Band bottom of a body-centred tetragonal array of quantum dots with space group I4/mmm

A particle in the infinite continuum has H = −∇²/(4π²) + V. The cell is spanned by perpendicular vectors of lengths 1, 1 and 1.25, with the extra translation (1/2, 1/2, 1/2). With centres in fractional coordinates, V = −0.6 in a ball of radius 0.44 centred at (0, 0, 1/2); and V = 0 elsewhere. Bound its least energy E₀.

Bounds are rounded outwards (lower ones down, upper ones up), and each term in a sum's upper bound is rounded up. Percentage widths come from the printed numbers.

The balls fill f = 2×(4π/3)×0.44³/1.25 ≈ 0.570909 of the cell. So ⟨V⟩ ≈ −0.342545, its variance is σ² ≈ 0.08819, and −0.6 ≤ E₀ ≤ −0.3425. Wave vectors are listed in the reciprocal basis, so exp(2πi G·r) is periodic for integers G = (h, j, l) with h + j + l even, and |G|² = h² + j² + 0.64l². The ground state is periodic, and every wave but the constant has kinetic energy t = |G|² ≥ 1.64. Temple's bound is ⟨V⟩ − σ²/(1.64 − 0.6 − ⟨V⟩) ≥ −0.4064. Capping all those t at 1.64 lowers H to 1.64 + V minus 1.64 times the projector on the constant. So E is a lower bound if 1.64 + V − E is positive, with harmonic mean at least 1.64. At E = −0.3923 that mean is 1/(0.570909/1.4323 + 0.429091/2.0323) ≈ 1.64007.

The Fourier coefficients are V(G) = V f F S, where F = 3(sin x − x cos x)/x³ at x = 2π|G| × radius, and S is the mean of exp(−2πi G·r) over the centres. Let w sum |V(G)|² over a set of equivalent G, so that by Parseval the w total σ². Off the constant, H ≥ t − 0.6, so by the Schur complement any E below 1.04 with Σ w/(t − 0.6 − E) ≤ ⟨V⟩ − E is a lower bound. Try E = −0.3784, with F and w calculated from unrounded values:

G | count | t | x | F | S | w | w/(t − 0.2216) ≤
(1, 0, 1) | 8 | 1.64 | 3.54 | 0.194 | −1 | 0.03544 | 0.02499
(1, 1, 0) | 4 | 2 | 3.91 | 0.106 | 1 | 0.005301 | 0.00299
(0, 0, 2) | 2 | 2.56 | 4.42 | 0.010 | 1 | 2.58×10⁻⁵ | 0.00002
(2, 0, 0) | 4 | 4 | 5.53 | −0.084 | 1 | 0.003287 | 0.00087
(1, 1, 2) | 8 | 4.56 | 5.90 | −0.085 | 1 | 0.006839 | 0.00158
(2, 1, 1) | 16 | 5.64 | 6.57 | −0.064 | −1 | 0.007662 | 0.00142
(2, 0, 2) | 8 | 6.56 | 7.08 | −0.036 | 1 | 0.00120 | 0.00019
(1, 0, 3) | 8 | 6.76 | 7.19 | −0.030 | −1 | 0.000818 | 0.00013

The remaining 0.02762, or 31% of σ², has t ≥ 8 and adds at most 0.00356. The total, 0.03575, is under ⟨V⟩ − E ≥ 0.03585, so E₀ ≥ −0.3784, which beats −0.3923.

In real space, cut out a ball of radius 0.471 around each dot, with a free (Neumann) wall, which can only lower the energy. These don't overlap, and H ≥ 0 between them. At E = −0.4948 the radial solution sin(qr)/r has q ≈ 2.0379, no node, and u′/u ≈ −0.644 at r = 0.44. The outer solution, with decay rate 4.420 and no slope at the wall, has the lower value −0.645 there. Joined, they make a positive u with Hu ≥ Eu, so E₀ ≥ −0.4948, which is no better than −0.3784.

Now keep all waves below t = Λ, and write [g] for a function's matrix in them. Schur's bound subtracts ([V²] − [V]²)/(Λ − 0.6 − E) from [V]. Capping the kinetic energy at Λ replaces [V] by [1/(Λ + V − E)]⁻¹ − Λ + E, since a positive g is at least [1/g]⁻¹. Either way, E is a lower bound if t plus that matrix has no eigenvalue below E.

waves | Λ | Ritz (upper) | Schur | capped | width/(⟨V⟩ − E₀) | time
1 | 1.64 | −0.342 | −0.404 | −0.393 | 176% | 3 ms
15 | 4 | −0.367 | −0.378 | −0.378 | 38% | 3 ms
59 | 8 | −0.3705 | −0.3736 | −0.3735 | 10% | 6 ms
161 | 16 | −0.3711 | −0.3723 | −0.3722 | 3.8% | 26 ms
395 | 29 | −0.37136 | −0.37180 | −0.37179 | 1.5% | 0.2 s
1001 | 52.8 | −0.37147 | −0.37164 | −0.37164 | 0.59% | 2.2 s

So −0.37164 ≤ E₀ ≤ −0.37147. The table's percentages take ⟨V⟩ − E₀ as 0.028925. From 161 waves on, the width falls about as Λ^−1.6. The Ritz state has kinetic energy 0.028, and 67% of its weight in the balls, which fill 57%.

Second-order perturbation theory has Σw/t ≈ 0.02161 + 0.00265 + 0.00001 + 0.00082 + 0.00150 + 0.00136 + 0.00018 + 0.00012, plus at most 0.00346. Its energy, in [−0.3743, −0.3707], isn't placed on either side of E₀ by these bounds.

At other strengths:

V scaled by | ⟨V⟩ | capped, one wave | E₀ from 395 waves
−1 | 0.3425 | 0.2877 | [0.31290, 0.31342]
0.25 | −0.0856 | −0.0890 | [−0.08750, −0.08746]
1 | −0.3425 | −0.3923 | [−0.37179, −0.37136]
4 | −1.3702 | −1.9265 | [−1.7703, −1.7662]